Raising a lower bound a few operators at a time: one Cl–F σ bond and one lone pair of ClF at 1.90 Å

ClF, with its nuclei 1.90 Å apart along z. We keep 4 electrons in 6 localized RHF/cc-pVDZ orbitals, and freeze the other 22. Filled in the mean field: 1 = σ(Cl–F), 2 = px(Cl). Empty: 3 = σ*(Cl–F), 4 = outer d(Cl) + sp(F), 5 = outer px(Cl), 6 = outer dxz(Cl). Outer orbitals lie beyond the valence shells.

Let a_p and b_p remove an up and a down electron from orbital p, and E_pq = a_p†a_q + b_p†b_q. Then H = Σ h_pq E_pq + ½ Σ (pq|rs) (E_pq E_rs − δ_qr E_ps) is defined by these rounded integrals, with h_pq = h_qp and (pq|rs) = (qp|rs) = (rs|pq). Any others are set to zero. That can drop small repulsion integrals. With that and the rounding, this H is only a model of the active space. Energies are in millihartree.
h11 = −2082, h22 = −1779, h33 = −1693, h44 = −796, h55 = −727, h66 = −838, h13 = −54, h14 = −42, h25 = 233, h26 = −58, h34 = −70, h56 = 56
(11|11) = 643, (11|22) = 359, (11|33) = 540, (11|44) = 429, (11|55) = 323, (11|66) = 400, (22|22) = 542, (22|33) = 409, (22|44) = 504, (22|55) = 442, (22|66) = 529, (33|33) = 515, (33|44) = 450, (33|55) = 356, (33|66) = 446, (44|44) = 514, (44|55) = 412, (44|66) = 506, (55|55) = 393, (55|66) = 428, (66|66) = 572
(12|12) = 12, (13|13) = 193, (14|14) = 45, (15|15) = 6, (16|16) = 34, (23|23) = 22, (24|24) = 93, (25|25) = 78, (26|26) = 90, (34|34) = 63, (35|35) = 14, (36|36) = 52, (45|45) = 20, (46|46) = 17, (56|56) = 22
(11|13) = −132, (11|25) = −63, (11|26) = 48, (11|34) = 111, (11|56) = −27, (22|13) = 101, (22|14) = 18, (22|25) = −112, (22|26) = −27, (22|34) = −8, (22|56) = −24, (33|13) = −49, (33|14) = −8, (33|25) = −79, (33|26) = 11, (33|34) = 67, (33|56) = −28, (44|13) = 59, (44|14) = 16, (44|25) = −100, (44|26) = −13, (44|34) = 16, (44|56) = −27, (55|13) = 74, (55|14) = 16, (55|25) = −74, (55|26) = −4, (55|56) = −20, (66|13) = 103, (66|14) = 20, (66|25) = −106, (66|26) = −36, (66|34) = −3, (66|56) = −29
(12|15) = −4, (12|16) = 10, (12|23) = 15, (12|24) = −7, (12|35) = −7, (12|36) = 9, (12|46) = −3, (13|14) = 53, (13|25) = −38, (13|26) = −16, (13|34) = −56, (13|56) = −17, (14|25) = −13, (14|26) = 18, (14|34) = 10, (14|56) = −10, (15|16) = −8, (15|23) = −6, (15|24) = 8, (15|35) = 9, (15|36) = −11, (15|45) = −4, (16|23) = 11, (16|24) = −31, (16|35) = −15, (16|36) = 40, (16|45) = 9, (16|46) = 3, (23|24) = −14, (23|35) = −10, (23|36) = 10, (23|45) = 4, (23|46) = −5, (24|35) = 17, (24|36) = −42, (24|45) = −30, (24|46) = −5, (25|26) = −4, (25|34) = −7, (25|56) = 16, (26|34) = 31, (26|56) = −24, (34|56) = −7, (35|36) = −19, (35|45) = −8, (36|45) = 14

E₀ is the lowest energy of this finite-basis H for 4 electrons with total spin 0. ⟨H⟩ is linear in the moments γ_pq = ⟨E_pq⟩ and Γ(pq|rs) = ⟨E_pq E_rs⟩ − δ_qr γ_ps, the spin-free one- and two-electron reduced density matrices (RDMs). As H is real, we can take the state to be real, with γ_pq = γ_qp and Γ(pq|rs) = Γ(rs|pq) = Γ(qp|sr). Minimizing ⟨H⟩ over all values of the moments that meet a chosen set of necessary conditions is a semidefinite program, and gives a lower bound (the variational 2-RDM method, or bootstrap).

Our operators are the excitations E_pq, the triplet excitations M_pq = √6 b_p†a_q, the singlet pairs S_pq = b_q a_p + b_p a_q, the triplet pairs T_pq = √6 a_q a_p, the hole pairs S† and T†, and c_p = √2 a_p and c†. The square roots only clear fractions. Averaging a state over all directions of its spin leaves γ and Γ unchanged, so we always do so, for trial states too. Then γ and Γ determine the averages of our operators' products. Normal ordering gives
⟨E_pq†E_rs⟩ = δ_pr γ_qs + Γ(qp|rs)
⟨M_pq†M_rs⟩ = 3δ_pr γ_qs − Γ(qp|rs) − 2Γ(qs|rp)
⟨S_pq†S_rs⟩ = Γ(pr|qs) + Γ(ps|qr)
⟨T_pq†T_rs⟩ = Γ(pr|qs) − Γ(ps|qr)

The N-representability conditions that we impose are:
- Sum rules, two for the number of electrons and one for the total spin: Σ γ_pp = 4, Σ_r Γ(pq|rr) = 3γ_pq and Σ_r Γ(pr|rq) = 0.
- Box bounds: 0 ≤ γ_pp ≤ 2, 0 ≤ Γ(pp|qq) ≤ 4, and any other γ is within ±1 and Γ within ±2.
- ⟨A†A⟩ ≥ 0 for each single operator A above.
- The square O†O has ⟨O†O⟩ ≥ 0 for every real combination O of the operators in a chosen basis, so that their moment matrix ⟨A†B⟩ is positive semidefinite. It has a block for each type of operator, and the constant 1 counts as type E. Complete blocks give the P (S, T), Q (S†, T†) and G (E, M) conditions.

This H is small enough to diagonalize, so we do that first. To make a trial state, we take the main kets of the exact lowest state, and optimize and round their amplitudes. This trial state, which we don't normalize, gives an upper bound. In its kets, pq creates the singlet pair a_p†b_q† + a_q†b_p†, and pp creates a_p†b_p†.
ψ = 500|11 22⟩ − 112|22 33⟩ − 21|11 44⟩ − 21|11 66⟩ − 20|11 55⟩ − 17|11 33⟩ + 16|13 22⟩ − 13|22 34⟩ + 10|13 25⟩ + 8|11 34⟩ + 6|16 24⟩ − 6|22 44⟩ − 5|16 23⟩ + 5|33 44⟩ + 5|33 55⟩ + 5|33 66⟩ − 4|14 22⟩ − 4|14 26⟩ + 4|15 23⟩ − 4|22 66⟩ − 4|26 33⟩ + 3|13 26⟩ − 3|24 36⟩ + 2|14 25⟩ − 2|15 24⟩
Its energy is U ≈ −5190.832, and its correlation energy, counted from its first ket, is 66. The orbitals hold 1.90, 1.98, 0.10, 0.01, 0.00 and 0.01 electrons. By the gap we mean U minus the lower bound, and by a gain or loss a rise or fall of the lower bound. We also solve with complete blocks beforehand, and use that bound and E₀ to judge our progress and decide when to stop.

We start from 15 operators, and add 54 by a quick search that, after each solve, takes the candidate with the highest estimated gain per operator. That gives this basis:
Complete blocks: T†
Block E: all but the constant, E11, E12, E21, E22, E32, E41, E45, E46, E51, E55, E61 and E64
Block S: all but S11, S13, S14, S26, S33, S34 and S56
Block S†: all but S24†, S35†, S36†, S45† and S46†
The bound is then −5254.3.

At each step we look for single operators or small groups that would rule out the current minimizer, and shortlist them, mainly by cheap estimates that use ψ. We try each candidate by solving again, and keep the one that raises the bound most per operator. Those that we show or work through are picked afterwards: the winner, and a sample that favours large gains and violations. Choices are made before rounding, and ties or very near ties are broken arbitrarily. Gains, losses and computed bounds follow from the rounded gaps, so a very small gain or loss shows as zero. Moments, matrix entries, weights and other diagnostics are each rounded from unrounded values, so they can disagree in the last digits, or show as zero when small. Numbers are computed in floating point unless they are called proved. Proved bounds are rounded outwards, and the windows between them come from the printed numbers, as do percentages. By the minimizer we mean the optimal moments, taken near their analytic centre if they aren't unique.

The dual solution is a certificate: it writes ⟨H⟩ as the bound plus nonnegative terms, such as weighted squares. A term's slack is its value in ψ, so the slacks add up to the gap and show where the bound, or ψ, falls short. In a tight certificate, an operator's square can therefore have a large weight only if the operator nearly annihilates ψ. A certificate's split into squares isn't unique, so squares that we quote in different places can come from different splits.

Step 1. The gap is 63.5. We try 30 candidates, and show 11.
Slack in each block or other part of the certificate, leaving out any that rounds to zero: single operators 3, E 25, S 7, S† 24, T† 5.
Terms with most slack, taking at most one from each block: the square of S11† + 0.39 S22† + 0.32 S33† + 0.16 S14† + … with weight 103 has 11; the square of E34 − 0.64 E13 + 0.52 E26 − 0.45 E66 + … with weight 102 has 7.
(a) The minimizer has Γ(16|36) = −0.030 (0.000 in ψ; coefficient 80 in ⟨H⟩, counting every term with this moment), Γ(26|26) = −0.16 (−0.08 in ψ; coefficient 90 in ⟨H⟩), Γ(11|33) = 0.10, Γ(12|32) = 0.01, Γ(13|31) = −0.02, Γ(22|22) = 1.85 and Γ(66|66) = 0.013. For O = S66 + 0.6 S13 + 0.1 S22,
⟨O†O⟩ = 2Γ(66|66) + 0.36[Γ(11|33) + Γ(13|31)] + 0.02Γ(22|22) + 2.4Γ(16|36) + 0.4Γ(26|26) + 0.24Γ(12|32) = 0.026 + 0.029 + 0.037 − 0.072 − 0.064 + 0.002 = −0.042, against 0.016 in ψ.
Adding S13 gains 0.5.
(b) The minimizer has Γ(11|34) = −0.20 (−0.01 in ψ; coefficient 222 in ⟨H⟩), Γ(13|41) = 0.08 (0.00 in ψ; coefficient 106 in ⟨H⟩), Γ(11|44) = 0 and Γ(14|41) = 0. For O = T14 + 0.8 T13,
⟨O†O⟩ = [Γ(11|44) − Γ(14|41)] + 0.64[Γ(11|33) − Γ(13|31)] + 1.6[Γ(11|34) − Γ(13|41)] = 0.00 + 0.08 − 0.45 = −0.37, against 0.006 in ψ.
Adding T13 and T14 gains 14.4.
Gains from other candidates: E11 → 4.9; E12 → 5.7; E45 → 3.2; E55 → 7.0; M46 and M54 → 0.6; S11 → 2.6; S33 → 0.4; S56 → 4.4; S36† → 2.2.
We keep T13 and T14. Since T14 takes an electron from the nearly empty orbital 4, it nearly annihilates ψ, and its square averages to only 0.012 there. The new certificate has T14 in the square of T14 + 0.32 T13, with weight 155, and its cross terms with T14 supply 98 of the coefficient 222 of Γ(11|34) in ⟨H⟩.

Step 2. The gap is 49.1. We try 30 candidates, and show 9.
(a) The minimizer has Γ(45|46) = −0.54 (0.00 in ψ; coefficient 0 in ⟨H⟩), γ44 = 0.02, γ55 = 0.02, Γ(44|55) = 0.01, Γ(44|66) = 0.01, Γ(45|54) = −0.01 and Γ(46|64) = −0.01. For O = M45 − M64,
⟨O†O⟩ = [3γ55 − 2Γ(44|55) − Γ(45|54)] + [3γ44 − 2Γ(44|66) − Γ(46|64)] + 6Γ(45|46) = 0.05 + 0.05 − 3.24 = −3.14, against 0.03 in ψ.
Adding M45 and M64 gains 0.4.
(b) The minimizer has Γ(12|63) = 0.08 (0.00 in ψ; coefficient 18 in ⟨H⟩) and γ22 = 1.90 (1.98 in ψ). For A = E36, B = E12 and C = E35,
⟨A†A⟩ = γ66 + Γ(36|63) = 0.010
⟨A†B⟩ = Γ(12|63) = 0.077, ⟨B†B⟩ = γ22 + Γ(12|21) = 0.15
⟨A†C⟩ = γ56 + Γ(35|63) = −0.013, ⟨B†C⟩ = Γ(12|53) = 0.04, ⟨C†C⟩ = γ55 + Γ(35|53) = 0.02
So O = A − 0.6B + 0.6C has ⟨O†O⟩ = −0.066, against 0.034 in ψ.
Adding E12 gains 5.2.
Gains from other candidates: E32 → 4.4; E41 → 4.5; S26 → 1.3; S56 → 4.0; S35† and S36† → 3.3; T25, T26 and T34 → 4.7; T26 and T34 → 2.6.
We keep E12, which moves an electron from px(Cl) to σ(Cl–F).

Step 3. The gap is 43.9. We try 29 candidates, and show 13.
Terms with most slack: the square of S11† + 0.47 S22† + 0.28 S33† + 0.13 S44† + … with weight 92 has 8; the square of E14 + 0.99 E26 + 0.95 E34 − 0.57 E13 + … with weight 80 has 6; the square of S36 − 0.54 S46 + 0.52 S16 − 0.52 S35 + … with weight 53 has 3.4.
(a) The minimizer has Γ(23|54) = −0.35 (0.00 in ψ; coefficient 8 in ⟨H⟩), Γ(16|23) = −0.31 (−0.05 in ψ; coefficient 22 in ⟨H⟩), γ22 = 1.92, γ44 = 0.02, γ66 = 0.02, Γ(16|45) = −0.001, Γ(16|61) = 0.00, Γ(23|32) = −0.11 and Γ(45|54) = −0.01. For O = E54 + 0.8 E16 + 0.3 E32,
⟨O†O⟩ = [γ44 + Γ(45|54)] + 0.64[γ66 + Γ(16|61)] + 0.09[γ22 + Γ(23|32)] + 1.6Γ(16|45) + 0.6Γ(23|54) + 0.48Γ(16|23) = 0.010 + 0.013 + 0.163 − 0.002 − 0.210 − 0.149 = −0.175, against 0.16 in ψ.
Adding E32 gains 4.2.
(b) The minimizer has Γ(14|14) = −0.18 (−0.02 in ψ; coefficient 45 in ⟨H⟩) and Γ(14|26) = −0.14 (−0.05 in ψ; coefficient 36 in ⟨H⟩). For A = E14, B = E26, C = E41 and D = E62,
⟨A†A⟩ = γ44 + Γ(14|41) = 0.020
⟨A†B⟩ = Γ(14|62) = 0.008, ⟨B†B⟩ = γ66 + Γ(26|62) = 0.018
⟨A†C⟩ = Γ(14|14) = −0.176, ⟨B†C⟩ = Γ(14|26) = −0.137, ⟨C†C⟩ = γ11 + Γ(14|41) = 1.83
⟨A†D⟩ = Γ(14|26) = −0.14, ⟨B†D⟩ = Γ(26|26) = −0.14, ⟨C†D⟩ = Γ(14|62) = 0.01, ⟨D†D⟩ = γ22 + Γ(26|62) = 1.92
So O = A + 0.9B + 0.2C + 0.1D has ⟨O†O⟩ = −0.031, against 0.054 in ψ.
Adding E41 gains 4.6.
Gains from other candidates: E45 and E64 → 3.8; E51 → 0.8; E55 → 1.9; E61 → 2.4; M45 and M64 → 0.5; S11 → 2.4; S56 → 2.3; S35† and S36† → 3.3; S36† → 2.1; T25, T26 and T34 → 4.5; T34 → 0.5.
We keep E41.

In tables, O combines the new operators, and perhaps some already in the basis, so that its square has a negative average at the minimizer.

Step 4. The gap is 39.3. We try 29 candidates, and show 7.
Slack by part: box bounds 0.2, single operators 2.1, E 14.7, S 6.3, S† 14.4, T 1.2, T† 0.4.
The off-diagonal moments that lower the minimizer's energy most, relative to ψ, are Γ(11|13) = 0.13 (0.06 in ψ; coefficient −264 in ⟨H⟩), γ25 = −0.029 (0.002 in ψ; coefficient 466 in ⟨H⟩) and Γ(13|31) = −0.06 (0.00 in ψ; coefficient 193 in ⟨H⟩).
The minimizer has Γ(16|24) = 0.17 (0.06 in ψ; coefficient −62 in ⟨H⟩) and Γ(24|24) = −0.19 (−0.08 in ψ; coefficient 93 in ⟨H⟩). For A = E24, B = E16, C = E42 and D = E61,
⟨A†A⟩ = γ44 + Γ(24|42) = 0.025
⟨A†B⟩ = Γ(16|42) = −0.017, ⟨B†B⟩ = γ66 + Γ(16|61) = 0.021
⟨A†C⟩ = Γ(24|24) = −0.186, ⟨B†C⟩ = Γ(16|24) = 0.165, ⟨C†C⟩ = γ22 + Γ(24|42) = 1.91
⟨A†D⟩ = Γ(16|24) = 0.165, ⟨B†D⟩ = Γ(16|16) = −0.119, ⟨C†D⟩ = Γ(16|42) = −0.02, ⟨D†D⟩ = γ11 + Γ(16|61) = 1.84
So O = A − 0.7B + 0.2C − 0.13D has ⟨O†O⟩ = −0.018, against 0.057 in ψ.
Adding E61 gains 2.3.
Other candidates:
add | O | ⟨O†O⟩ | in ψ | gain
E32 | E54 + 0.7 E16 + 0.3 E32 | −0.16 | 0.16 | 3.8
E45 | E45 + 0.9 E23 | −0.56 | 0.008 | 1.4
M45, M64 | M45 − M64 | −1.9 | 0.03 | 0.2
S14 | S14 + S66 | −0.94 | 0.014 | 0.9
S56 | S44 + S56 | −1.3 | 0.01 | 2.2
T25, T26, T34 | T34 + 0.7 T25 − 0.6 T26 | −0.86 | 0.002 | 4.7
We keep E32, which moves an electron from px(Cl) to σ*(Cl–F).

Step 5. The gap is 35.5. We try 30 candidates.
As a check, we then solve for each operator not yet in block E, with these gains: the constant → 1.5; E11 → 2.3; E21 → 0.6; E22 → 1.0; E45 → 1.0; E46 → 3.5; E51 → 0.2; E55 → 3.4; E61 → 2.4; E64 → 3.2.
And for each not yet in block S: S11 → 1.1; S13 → 0.3; S14 → 0.7; S26 → 0.6; S33 → 0.4; S34 → 1.0; S56 → 3.2.
And for each not yet in block S†: S24† → 0.0; S35† → 1.2; S36† → 0.6; S45† → 0.0; S46† → 0.3.
And for each not yet in block T: T12 → 0.0; T15 → 0.0; T16 → 0.0; T23 → 0.0; T24 → 0.0; T25 → 0.2; T26 → 0.4; T34 → 0.2; T35 → 0.0; T36 → 0.0; T45 → 0.0; T46 → 0.0; T56 → 0.1.
The best of these is also the best of our candidates. We keep E46. Since E46 takes an electron from the nearly empty outer dxz(Cl), it nearly annihilates ψ, and its square averages to only 0.0046 there. The new certificate has E46 in the square of E46 + 0.95 E16 − 0.37 E36 − 0.15 E23 + …, with weight 34, and its cross terms with E46 supply all of the coefficient −10 of Γ(23|64) in ⟨H⟩.

Step 6. The gap is 32.0. We try 30 candidates, and show 12.
Terms with most slack: the square of S11† + 0.6 S13† + 0.54 S22† + 0.32 S33† + … with weight 69 has 5; the square of E16 − 0.56 E24 + 0.54 E36 + 0.25 E63 + … with weight 160 has 5; the square of S24 − 0.8 S46 + 0.41 S45 − 0.32 S35 + … with weight 60 has 1.4.
(a) The minimizer has Γ(26|55) = 0.11 (0.00 in ψ; coefficient −8 in ⟨H⟩), γ55 = 0.01, γ66 = 0.02, Γ(26|62) = 0 and Γ(55|55) = 0.01. For O = E26 − E55,
⟨O†O⟩ = [γ66 + Γ(26|62)] + [γ55 + Γ(55|55)] − 2Γ(26|55) = 0.020 + 0.020 − 0.220 = −0.180, against 0.014 in ψ.
Adding E55 gains 4.1.
(b) The minimizer has Γ(22|55) = 0.00, Γ(25|52) = 0.00, Γ(25|56) = 0.00, Γ(55|66) = 0.00 and Γ(56|65) = 0.00. For O = S25 − S56,
⟨O†O⟩ = [Γ(22|55) + Γ(25|52)] + [Γ(55|66) + Γ(56|65)] − 2[Γ(25|56) + Γ(26|55)] = 0.00 + 0.00 − 0.22 = −0.22, against 0.002 in ψ.
Adding S56 gains 3.8.
Gains from other candidates: the constant → 1.5; E45 → 1.5; E51 → 0.4; M16 and M24 → 0.6; M16 and M64 → 0.3; M25 and M65 → 2.2; S14 → 0.8; S34 → 1.3; T25 and T34 → 1.2; T26 → 1.2.
We keep E55, which counts the electrons in outer px(Cl).

Step 7. The gap is 27.94. We try 29 candidates, and show 9.
(a) The minimizer has Γ(15|46) = −0.181 (0.00 in ψ; coefficient 0 in ⟨H⟩), γ11 = 1.85, γ33 = 0.18, γ66 = 0.017, Γ(15|23) = 0.06, Γ(15|51) = 0.00, Γ(23|32) = −0.09, Γ(23|64) = 0.016 and Γ(46|64) = −0.008. For O = E46 − 0.2 E23 + 0.1 E51,
⟨O†O⟩ = [γ66 + Γ(46|64)] + 0.04[γ33 + Γ(23|32)] + 0.01[γ11 + Γ(15|51)] − 0.4Γ(23|64) + 0.2Γ(15|46) − 0.04Γ(15|23) = 0.0090 + 0.0036 + 0.0185 − 0.0064 − 0.0362 − 0.0024 = −0.0139, against 0.024 in ψ.
Adding E51 gains 0.40.
(b) The minimizer has Γ(16|46) = −0.19 (0.00 in ψ; coefficient 6 in ⟨H⟩) and Γ(16|24) = 0.17 (0.06 in ψ; coefficient −62 in ⟨H⟩). For A = E46, B = E24, C = E61 and D = E42,
⟨A†A⟩ = γ66 + Γ(46|64) = 0.009
⟨A†B⟩ = Γ(24|64) = −0.006, ⟨B†B⟩ = γ44 + Γ(24|42) = 0.024
⟨A†C⟩ = Γ(16|46) = −0.185, ⟨B†C⟩ = Γ(16|24) = 0.17, ⟨C†C⟩ = γ11 + Γ(16|61) = 1.86
⟨A†D⟩ = γ26 + Γ(24|46) = 0.07, ⟨B†D⟩ = Γ(24|24) = −0.17, ⟨C†D⟩ = Γ(16|42) = −0.02, ⟨D†D⟩ = γ22 + Γ(24|42) = 1.93
So O = A − 0.8B + 0.2C − 0.1D has ⟨O†O⟩ = −0.041, against 0.071 in ψ.
Adding E61 gains 2.70.
Gains from other candidates: E21 → 1.12; E64 → 1.84; M16 and M24 → 0.41; S14 → 0.81; S26 → 0.79; S34 → 1.05; T56 → 0.12.
We keep E61, which moves an electron from σ(Cl–F) to outer dxz(Cl).

Step 8. The gap is 25.24. We try 29 candidates, and show 8.
Slack by part: single operators 1.7, E 13.4, S 3.0, S† 6.1, T 1.0.
add | O | ⟨O†O⟩ | in ψ | gain
1 | E25 − 0.7 E13 − 0.25 E31 + 0.1 E52 + 0.2 | −0.017 | 0.039 | 1.90
E11 | E25 − 0.8 E13 − 0.3 E31 + 0.1 E11 + 0.1 E52 | −0.026 | 0.042 | 2.77
E64 | E15 + E64 | −0.30 | 0.006 | 1.41
M24, M35 | M35 − 0.9 M24 | −0.54 | 0.020 | 0.65
S34 | S25 + S34 | −0.31 | 0.006 | 1.02
S35†, S36† | S12† + 0.6 S23† − 0.1 S35† + 0.1 S36† | −0.022 | 0.033 | 1.52
T26 | T26 − 0.9 T14 | −0.21 | 0.004 | 1.19
T56 | T56 + 0.9 T14 | −0.28 | 0.010 | 0.11
We keep E11, which counts the electrons in σ(Cl–F). The sum E11 + E33 counts the electrons in σ(Cl–F) and σ*(Cl–F) together, and that number fluctuates much less than its parts: its variance is 0.0085 in ψ, against 0.19 for E11 alone.

Step 9. The gap is 22.47. We try 28 candidates, and show 10.
Terms with most slack: the square of E16 − 0.79 E24 + 0.61 E36 − 0.33 E15 + … with weight 112 has 4.1; the square of S11† + 0.74 S22† + 0.29 S33† − 0.17 S26† + … with weight 66 has 2.2.
(a) The minimizer has Γ(15|46) = −0.14 (0.00 in ψ; coefficient 0 in ⟨H⟩), γ44 = 0.02, γ55 = 0.01, Γ(15|51) = 0.00 and Γ(46|64) = −0.01. For O = E15 + E64,
⟨O†O⟩ = [γ55 + Γ(15|51)] + [γ44 + Γ(46|64)] + 2Γ(15|46) = 0.01 + 0.01 − 0.28 = −0.26, against 0.006 in ψ.
Adding E64 gains 1.27.
(b) The minimizer has γ33 = 0.19 (0.10 in ψ) and Γ(11|34) = −0.05 (−0.01 in ψ; coefficient 222 in ⟨H⟩). For A = E34, B = E11, C = E33 and D = 1,
⟨A†A⟩ = γ44 + Γ(34|43) = 0.015
⟨A†B⟩ = Γ(11|34) = −0.053, ⟨B†B⟩ = γ11 + Γ(11|11) = 3.71
⟨A†C⟩ = γ34 + Γ(33|34) = −0.022, ⟨B†C⟩ = Γ(11|33) = 0.125, ⟨C†C⟩ = γ33 + Γ(33|33) = 0.34
⟨A†D⟩ = γ34 = −0.002, ⟨B†D⟩ = γ11 = 1.862, ⟨C†D⟩ = γ33 = 0.191, ⟨D†D⟩ = 1
So O = A + 0.44B + 0.4C − 0.9D has ⟨O†O⟩ = −0.031, against 0.0058 in ψ.
Adding the constant gains 7.14.
Gains from other candidates: E22 → 7.14; M16, M24 and M35 → 1.38; S14 → 0.39; S26 → 0.43; S34 → 1.24; S56 → 0.10; T25 → 0.03; T26 → 1.19.
We keep the constant.

Step 10. The gap is 15.33. We try 25 candidates.
Terms with most slack: the square of E16 − 0.83 E24 + 0.68 E36 − 0.39 E15 + … with weight 114 has 3.2; the square of S11† + 0.58 S22† − 0.36 S13† + 0.25 S33† + … with weight 59 has 1.6; the square of T24 with weight 177 has 1.0.
Off the diagonal, the energy is lowered most by Γ(24|24) = −0.13 (−0.08 in ψ; coefficient 93 in ⟨H⟩), Γ(26|26) = −0.12 (−0.08 in ψ; coefficient 90 in ⟨H⟩), Γ(13|13) = −0.440 (−0.423 in ψ; coefficient 193 in ⟨H⟩) and Γ(11|13) = 0.072 (0.060 in ψ; coefficient −264 in ⟨H⟩).
As a check, we then solve for each operator not yet in block E, with these gains: E21 → 1.32; E22 → 0.00; E45 → 0.50; E51 → 0.48; E64 → 1.04.
And for each not yet in block S: S11 → 1.00; S13 → 0.85; S14 → 0.42; S26 → 0.13; S33 → 0.34; S34 → 0.63; S56 → 0.13.
And for each not yet in block S†: S24† → 0.09; S35† → 0.36; S36† → 0.05; S45† → 0.02; S46† → 0.02.
And for each not yet in block T: T12 → 0.00; T15 → 0.00; T16 → 0.00; T23 → 0.00; T24 → 0.00; T25 → 0.15; T26 → 0.67; T34 → 0.01; T35 → 0.00; T36 → 0.00; T45 → 0.00; T46 → 0.00; T56 → 0.02.
The best of these is also the best of our candidates. We keep E21, which moves an electron from σ(Cl–F) to px(Cl). The new certificate has E21 in the square of E21 + 0.45 E23 − 0.26 E12 − 0.13 E35 + …, with weight 49, and its cross terms with E21 supply −13 of the coefficient −14 of Γ(12|35) in ⟨H⟩.

Step 11. The gap is 14.01. We try 24 candidates, and show 9.
(a) The minimizer has Γ(15|46) = −0.39 (0.00 in ψ; coefficient 0 in ⟨H⟩), γ44 = 0.01, γ55 = 0.01, Γ(15|51) = 0.00 and Γ(46|64) = −0.01. For O = E15 + E64,
⟨O†O⟩ = [γ55 + Γ(15|51)] + [γ44 + Γ(46|64)] + 2Γ(15|46) = 0.01 + 0.00 − 0.78 = −0.77, against 0.006 in ψ.
Adding E64 gains 0.91.
(b) The minimizer has Γ(11|44) = 0.00, Γ(14|41) = 0.00, Γ(16|45) = 0.00, Γ(55|66) = 0 and Γ(56|65) = 0. For O = T14 + T56,
⟨O†O⟩ = [Γ(11|44) − Γ(14|41)] + [Γ(55|66) − Γ(56|65)] + 2[Γ(15|46) − Γ(16|45)] = 0.00 + 0.00 − 0.78 = −0.78, against 0.012 in ψ.
Adding T56 gains 0.11.
(c) The minimizer has Γ(23|54) = −0.11 (0.00 in ψ; coefficient 8 in ⟨H⟩), Γ(22|55) = 0.00, Γ(24|53) = 0.00, Γ(25|52) = 0.00, Γ(33|44) = 0.00 and Γ(34|43) = 0.00. For O = S25 + S34,
⟨O†O⟩ = [Γ(22|55) + Γ(25|52)] + [Γ(33|44) + Γ(34|43)] + 2[Γ(23|54) + Γ(24|53)] = 0.00 + 0.00 − 0.22 = −0.22, against 0.006 in ψ.
Adding S34 gains 0.78.
Gains from other candidates: E45 → 0.65; E51 → 0.55; M15 and M64 → 0.09; M24 and M35 → 0.47; S13 → 0.65; S14 and S56 → 0.57.
We keep E64.

Step 12. The gap is 13.10. We try 23 candidates, and show 8.
Slack by part: single operators 1.3, E 8.6, S 1.1, S† 1.9, T 0.2.
add | O | ⟨O†O⟩ | in ψ | gain
E51 | E24 − 0.1 E63 + 0.06 E42 + 0.04 E51 − 0.04 E61 | −0.0016 | 0.0031 | 0.49
M24, M35 | M24 − M35 | −0.31 | 0.023 | 0.29
S11 | S44 + S66 + 0.1 S11 + 0.1 S22 | −0.021 | 0.025 | 1.06
S14 | S14 − S25 | −0.036 | 0.0080 | 0.38
S34 | S25 + S34 | −0.17 | 0.006 | 0.68
S35† | S12† + 0.8 S23† + 0.2 S16† − 0.05 S35† | −0.0039 | 0.011 | 0.10
T25 | T25 − 0.9 T14 − 0.4 T13 | −0.017 | 0.0078 | 0.14
T25, T34 | T25 + 0.9 T34 | −0.15 | 0.001 | 0.53
We keep S11, which takes a singlet pair from σ(Cl–F). The new certificate has S11 in the square of S44 + 0.99 S66 + 0.22 S55 + 0.05 S11 + …, with weight 67, and its cross terms with S11 supply 13 of the coefficient 34 of Γ(16|16) in ⟨H⟩.

Step 13. The gap is 12.04. We try 23 candidates, and show 10.
(a) The minimizer has Γ(23|54) = −0.087 (0.00 in ψ; coefficient 8 in ⟨H⟩), γ44 = 0.01, γ55 = 0.01, Γ(22|44) = 0.00, Γ(24|42) = 0.00, Γ(24|53) = 0.00, Γ(33|55) = 0.01 and Γ(35|53) = 0.00. For O = M24 − M35,
⟨O†O⟩ = [3γ44 − 2Γ(22|44) − Γ(24|42)] + [3γ55 − 2Γ(33|55) − Γ(35|53)] + 2[2Γ(23|54) + Γ(24|53)] = 0.03 + 0.01 − 0.35 = −0.31, against 0.023 in ψ.
Adding M24 and M35 gains 0.28.
(b) The minimizer has Γ(34|34) = −0.008 (0.008 in ψ; coefficient 63 in ⟨H⟩), Γ(14|14) = −0.050 (−0.023 in ψ; coefficient 45 in ⟨H⟩), Γ(24|24) = −0.12 (−0.08 in ψ; coefficient 93 in ⟨H⟩), Γ(11|11) = 1.88, Γ(12|12) = 0.02, Γ(13|13) = −0.435, Γ(22|22) = 1.96, Γ(23|23) = −0.09, Γ(33|33) = 0.116 and Γ(44|44) = 0.009. For O = S44 + 0.8 S33 + 0.2 S11 + 0.1 S22,
⟨O†O⟩ = 2Γ(44|44) + 1.28Γ(33|33) + 0.08Γ(11|11) + 0.02Γ(22|22) + 3.2Γ(34|34) + 0.8Γ(14|14) + 0.4Γ(24|24) + 0.64Γ(13|13) + 0.32Γ(23|23) + 0.08Γ(12|12) = 0.356 (diagonal) − 0.419 (cross terms) = −0.063, against 0.0056 in ψ.
Adding S33 gains 1.50.
(c) The minimizer has Γ(22|55) = 0.00, Γ(25|52) = 0.00, Γ(33|44) = 0.01 and Γ(34|43) = −0.01. For O = S25 + S34,
⟨O†O⟩ = [Γ(22|55) + Γ(25|52)] + [Γ(33|44) + Γ(34|43)] + 2[Γ(23|54) + Γ(24|53)] = 0.000 + 0.000 − 0.174 = −0.174, against 0.006 in ψ.
Adding S34 gains 0.67.
Gains from other candidates: E45 → 0.80; E51 → 0.49; M23 and M45 → 0.14; S14 → 0.49; S26 → 0.10; T25 and T26 → 0.62; T25 and T34 → 0.50.
We keep S33, which takes a singlet pair from σ*(Cl–F).

Step 14. The gap is 10.54. We try 22 candidates, and show 6.
Terms with most slack: the square of E24 − 0.9 E16 − 0.44 E36 + 0.37 E15 + … with weight 126 has 2.1; the square of T24 with weight 134 has 0.7.
Off the diagonal, the energy is lowered most by Γ(24|24) = −0.12 (−0.08 in ψ; coefficient 93 in ⟨H⟩), Γ(13|14) = −0.077 (−0.049 in ψ; coefficient 106 in ⟨H⟩), Γ(26|26) = −0.106 (−0.083 in ψ; coefficient 90 in ⟨H⟩) and Γ(11|13) = 0.067 (0.060 in ψ; coefficient −264 in ⟨H⟩).
add | O | ⟨O†O⟩ | in ψ | gain
E45 | E45 + 0.9 E23 | −0.12 | 0.008 | 0.66
M24, M35 | M24 − M35 | −0.29 | 0.023 | 0.23
S13 | S13 + S66 | −0.044 | 0.015 | 0.71
S34 | S25 + S34 | −0.15 | 0.006 | 0.86
S56 | S56 − 0.6 S33 − 0.2 S11 | −0.029 | 0.018 | 0.55
T25, T34 | T25 + 0.9 T34 | −0.14 | 0.001 | 0.48
We keep S34. To see why S34 and S11 go together, note that S34|22 34⟩ = S11|11 22⟩. These kets have amplitudes −13 and 500 in ψ, so they cancel in S34 + 0.026 S11. Its square averages to 0.0012 in ψ, against 0.0038 for S34 alone. The new certificate has S34 in the square of S34 − 0.33 S66 − 0.29 S55 + 0.08 S25 + 0.05 S11 + …, with weight 39, and its cross terms with S34 supply 6.6 of the coefficient 8 of Γ(23|54) in ⟨H⟩.

Step 15. The gap is 9.68. We try 20 candidates, and show 8.
Slack by part: single operators 1.3, E 6.3, S 1.0, S† 0.8, T 0.3.
(a) The minimizer has Γ(24|24) = −0.12 (−0.08 in ψ; coefficient 93 in ⟨H⟩). For A = M24 and B = M42,
⟨A†A⟩ = 3γ44 − 2Γ(22|44) − Γ(24|42) = 0.0205
⟨A†B⟩ = −3Γ(24|24) = 0.369, ⟨B†B⟩ = 3γ22 − 2Γ(22|44) − Γ(24|42) = 5.91
So O = A − 0.06B has ⟨O†O⟩ = −0.0025, against 0.0039 in ψ.
Adding M24 and M42 gains 0.02.
(b) The minimizer has Γ(16|36) = −0.017 (0.000 in ψ; coefficient 80 in ⟨H⟩), Γ(11|33) = 0.019, Γ(13|31) = −0.002 and Γ(66|66) = 0.006. For O = S66 + 0.9 S13,
⟨O†O⟩ = 2Γ(66|66) + 0.81[Γ(11|33) + Γ(13|31)] + 3.6Γ(16|36) = 0.012 + 0.014 − 0.061 = −0.035, against 0.013 in ψ.
Adding S13 gains 0.96.
Gains from other candidates: E45 → 0.14; E51 → 0.52; S56 → 0.63; S35† → 0.04; T15 and T24 → 0.56; T26 → 0.26.
We keep S13, which takes a singlet pair from σ(Cl–F) and σ*(Cl–F). The new certificate has S13 in the square of S34 − 0.92 S66 − 0.52 S13 − 0.31 S44 + …, with weight 33, and its cross terms with S13 supply 63 of the coefficient 80 of Γ(16|36) in ⟨H⟩.

Step 16. The gap is 8.72. We try 20 candidates, and show 10.
add | O | ⟨O†O⟩ | in ψ | gain
E51 | E24 − 0.1 E63 + 0.06 E42 − 0.04 E61 + 0.03 E51 | −0.0015 | 0.0023 | 0.50
M55, M56, M65 | M55 − 0.8 M65 − 0.7 M56 | −0.045 | 0.010 | 0.08
M55, M65 | M55 − 0.7 M65 | −0.014 | 0.011 | 0.05
S14 | S14 − 0.9 S25 | −0.022 | 0.0076 | 0.19
S56 | S56 − 0.8 S33 − 0.2 S11 | −0.045 | 0.0050 | 0.75
S35† | S12† + 0.7 S23† + 0.1 S16† − 0.05 S35† | −0.0031 | 0.0080 | 0.07
T15, T24 | T24 − 0.9 T15 | −0.013 | 0.0073 | 0.56
T23, T24 | T24 − 0.1 T23 | −0.0054 | 0.0017 | 0.68
T25 | T25 − 0.3 T13 | −0.0021 | 0.00011 | 0.11
T56 | T56 − 0.9 T14 − 0.8 T13 | −0.011 | 0.0045 | 0.04
We keep S56, which takes a singlet pair from outer px(Cl) and outer dxz(Cl). The new certificate has S56 in the square of S56 + 0.05 S25 − 0.05 S33 − 0.013 S11 + …, with weight 220, and its cross terms with S56 supply −12 of the coefficient −16 of Γ(15|16) in ⟨H⟩.

Steps 17 to 28, showing only what we keep:
step | gap | add | O | ⟨O†O⟩ | in ψ | gain
17 | 7.97 | E51 | E24 − 0.1 E63 + 0.06 E42 + 0.04 E51 − 0.04 E61 | −0.0019 | 0.0031 | 0.38
18 | 7.59 | T23, T24 | T24 − 0.1 T23 | −0.0052 | 0.0017 | 0.62
19 | 6.97 | T12 | T24 − 0.1 T23 − 0.02 T12 | −0.0025 | 0.0015 | 0.32
20 | 6.65 | T16 | T16 + 0.9 T24 | −0.013 | 0.012 | 0.27
21 | 6.38 | T26 | T26 − 0.6 T14 | −0.0080 | 0.0012 | 0.58
22 | 5.80 | T46 | T46 + 0.02 T12 | −0.0031 | 0.00025 | 0.45
23 | 5.35 | T36 | T46 − 0.4 T36 + 0.03 T12 | −0.0018 | 0.00073 | 0.26
24 | 5.09 | E45 | E35 + 0.6 E45 − 0.2 E12 | −0.0044 | 0.0041 | 0.23
25 | 4.86 | S14, S26 | S14 + 0.9 S26 | −0.012 | 0.0021 | 0.67
26 | 4.19 | T25 | T25 − 0.5 T13 | −0.0047 | 0.00078 | 0.22
27 | 3.97 | T45 | T45 + 0.3 T36 + 0.05 T23 − 0.01 T12 | −0.0016 | 0.00049 | 0.13
28 | 3.84 | T35 | T45 − 0.5 T35 | −0.0024 | 0.00016 | 0.15

Step 29. The gap is 3.69. We try 22 candidates, and show 4.
Off the diagonal, the energy is lowered most by Γ(26|26) = −0.104 (−0.083 in ψ; coefficient 90 in ⟨H⟩), Γ(25|25) = −0.100 (−0.079 in ψ; coefficient 78 in ⟨H⟩) and Γ(24|24) = −0.097 (−0.083 in ψ; coefficient 93 in ⟨H⟩).
Gains from some candidates: M13, M26, M31 and M62 → 0.27; M25 and M52 → 0.04; S35† and S36† → 0.11; T15 → 0.05.
A larger group can help where its members can't. So when progress is slow, we may also add many of a block's operators at once, and repeatedly drop those that the certificate needs least. Of the groups along the way that are small enough for one step (never over 14) and keep over 15% of the gain that the pruning starts with, we take the one that gains most per operator. Blocks that are hardly violated or lack fewer than four operators are left out. A dash means that the operators added gain too little to be worth pruning, or that pruning left no such group.
block | lowest eigenvalue if complete | missing operators | gain from all | group left by pruning | its gain | per operator
M | −0.039 | 36 | 1.23 | M11, M13, M25, M26, M31, M33, M41, M52, M62 | 0.85 | 0.094
S† | −0.0034 | 5 | 0.13 | – | – | –
We keep M11, M13, M25, M26, M31, M33, M41, M52 and M62.

With 40 operators added, the bound is −5193.669 and the gap is 2.837. We stop here, because little is left to gain in this way.

Gains from completing one block: E → 0.000; M → 0.374; S† → 0.001; T → 0.095.
Completing every block, which gives all of P, Q and G, would leave a gap of 2.369. Adding the T1 and T2 conditions as well, ⟨O†O + OO†⟩ ≥ 0 for every cubic O, would leave 0.304.

To see which of the first 18 choices still matter, we take each out of the final basis in turn:
operators | gain when added | loss if removed now
T13, T14 | 14.4 | 1.10
E12 | 5.2 | 0.51
E41 | 4.6 | 1.91
E32 | 3.8 | 0.85
E46 | 3.5 | 0.16
E55 | 4.1 | 0.092
E61 | 2.70 | 1.74
E11 | 2.77 | 1.91
1 | 7.14 | 1.81
E21 | 1.32 | 0.23
E64 | 0.91 | 0.18
S11 | 1.06 | 3.23
S33 | 1.50 | 2.92
S34 | 0.86 | 1.40
S13 | 0.96 | 1.23
S56 | 0.75 | 0.58
E51 | 0.38 | 0.117
T23, T24 | 0.62 | 1.86

A cheaper search takes the candidate with the highest score per operator at each step, without trying the others. Let −v be the lowest eigenvalue that the candidate's block would have at the minimizer, and s the average in ψ of that eigenvector's square. To offset the factors √6, we divide the violations in blocks M, T and T† by 3 before comparing them. From the same start, each score picks up to 13 operators, and stops sooner if it finds no candidate that fits. These are its picks, and the gap after each:
By the violation v: S56 → 59.1; S34 → 57.1; S26 → 52.5; S14 → 49.2; S11 and S33 → 40.0; S13 → 27.71; E45 → 26.37; E32 → 23.02; E21 → 21.86; E12 → 20.04; E41 → 16.39; E11 → 14.67.
By the relative violation v/(v + s): S56 → 59.1; S34 → 57.1; S26 → 52.5; S14 → 49.2; S13 → 42.9; E45 → 41.7; E21 → 40.4; E12 → 36.9; E46 → 35.8; E64 → 33.6; S11 → 30.9; S33 → 21.89; E41 → 18.68.
By their product v²/(v + s): S56 → 59.1; S34 → 57.1; S26 → 52.5; S14 → 49.2; S11 and S33 → 40.0; S13 → 27.71; E45 → 26.37; E32 → 23.02; E21 → 21.86; E12 → 20.04; E11 and E22 → 15.10.
The search above left 12.04 after 13 operators.

The sum-of-squares certificate for the conditions that we chose, rounded to rational numbers and verified in exact arithmetic, proves E₀ ≥ −5193.670. These are some of its main squares:
weight | operator | slack
413 | E25 + 0.12 E26 − 0.09 E13 − 0.13 + … | 0.16
357 | E24 − 0.47 E16 + 0.2 E15 − 0.12 E36 + … | 0.21
343 | E26 + 0.34 E14 + 0.22 E11 − 0.43 + … | 0.15
225 | E13 − 0.44 E11 + 0.37 E14 + 0.82 + … | 0.33
50 | S11† − 0.79 S13† + 0.2 S33† + 0.13 S22† + … | 0.12
19 | M33 + 0.94 M13 + 0.69 M11 − 0.22 M31 + … | 0.22
Note that S11†|22 33⟩ = S33†|11 22⟩. These kets have amplitudes −112 and 500 in ψ, so they cancel in S11† + 0.22 S33†. Its square averages to 0.0073 in ψ, against 0.20 for S11† alone.

With the trial state, we have proved −5193.670 ≤ E₀ ≤ −5190.832, a window of 2.838, or 4.3% of ψ's correlation energy. Our earlier diagonalization gave E₀ ≈ −5191.118, so the lower bound is off by 2.552 and the upper by 0.286.